Effective mass along ∇z from the ground state's density, in a body-centred tetragonal lattice with space group I4₁/acd

In the infinite continuum, H = −∇² + (∇²√ρ)/√ρ has ground state √ρ, where

ρ = 1 − 0.8 C₁
C₁ = sin 2x cos y sin z + sin x sin 2y cos z

The coordinates are the phases of the reciprocal basis vectors, in which ∇² = ∂x² + ∂y² + 0.25∂z². For small k along ∇z the lowest band is φ|k|². Bound φ = m/m*, which is also a mean-field condensate's superfluid fraction at this density.

Bounds are rounded outwards (lower ones down, upper ones up). Percentages come from the printed numbers.

For periodic u, the state √ρ exp(iκ(z + u)) has energy κ²J, where J = ⟨ρ|∇(z + u)|²⟩ is a mean over the cell. The best u is exact to order κ², so φ = min J/0.25. Subdividing the cell proves 0.12 ≤ ρ ≤ 1.88, so φ ≥ 0.12. By Cauchy–Schwarz, any conserved current also gives a lower bound. A uniform one gives φ ≥ 1/⟨1/ρ⟩ ≥ 0.76, and straight streamlines (Leggett) the mean of each line's harmonic mean, φ ≥ 0.80. At fixed z, ρ averages to 1, so no u(z) improves on φ ≤ 1.

Any u has a residual r = ∇·ρ∇(z + u), and correcting it would lower J by exactly ⟨r (−∇·ρ∇)⁻¹ r⟩. Replacing ρ there by its extremes puts the minimum between J − R/0.12 and J − R/1.88, where R = ⟨r (−∇²)⁻¹ r⟩. These seven waves are needed, with −∇²f = tf:

wave | t | mean square
f₁ = sin 2x cos y cos z − sin x sin 2y sin z | 5.25 | 1/4
f₂ = cos x sin y cos 2z | 3 | 1/8
f₃ = cos 2x sin 2z + cos 2y sin 2z | 5 | 1/2
f₄ = cos 3x sin y cos 2z − cos x sin 3y cos 2z | 11 | 1/4
f₅ = cos 4x sin 2z − cos 4y sin 2z | 17 | 1/2
f₆ = cos 3x sin 3y cos 2z | 19 | 1/8
f₇ = cos 4x cos 2y sin 2z + cos 2x cos 4y sin 2z | 21 | 1/4

∇z·∇C₁ = 0.25 f₁. So u = 0 has r = −0.2 f₁ and R = 0.2²×(1/4)/5.25 ≈ 0.0019048, giving 0.9365 ≤ φ ≤ 0.9960. Next vary u in f₁.

−∇·(C₁∇f₁) = (3/8) f₂ + (5/16) f₃ − (11/8) f₄ − (17/16) f₅ − (19/8) f₆ − (21/16) f₇

With coefficient c₁, J = 0.25 + 0.1 c₁ + 1.3125 c₁². Near its minimum, u = −0.038 f₁ has J ≈ 0.248095 and
r = −0.0005 f₁ − 0.0114 f₂ − 0.0095 f₃ + 0.0418 f₄ + 0.0323 f₅ + 0.0722 f₆ + 0.0399 f₇.
Then R ≈ 0.000138 (its largest parts being 29% from f₄, 25% from f₆ and 22% from f₅), so 0.9877 ≤ φ ≤ 0.9921. The best u has the symmetry of ∇z·∇ρ, and all such waves up to a cutoff give:

symmetrized waves in u | J/0.25 ≤ | φ ≥ | φ ≤ | width/(1 − φ) | time
4 with t ≤ 5.25 | 0.9924 | 0.9880 | 0.9921 | 49% | 0.8 ms
9 with t ≤ 11 | 0.9922 | 0.9890 | 0.9920 | 36% | 0.6 ms
21 with t ≤ 19 | 0.9919 | 0.9906 | 0.9918 | 14% | 0.8 ms
47 with t ≤ 32 | 0.99170 | 0.99139 | 0.99168 | 3.5% | 5 ms
104 with t ≤ 54 | 0.991656 | 0.991582 | 0.991651 | 0.83% | 2 ms
231 with t ≤ 91.25 | 0.991643 | 0.991631 | 0.991642 | 0.13% | 8 ms
512 with t ≤ 155.25 | 0.99164060 | 0.99163972 | 0.99164055 | 0.0099% | 43 ms

So 1.00842991 ≤ m*/m ≤ 1.00843077. Second order in ρ − 1 gives 1 − 0.0019048/0.25, which is provably too high, by about 8.9% of 1 − φ. Along ∇x, φ lies in [0.91332, 0.91366], so that direction is heavier.

Changing the modulation gives:

ρ | second order | certified φ
1 − 0.4 C₁ | 0.99810 | [0.99805, 0.99806]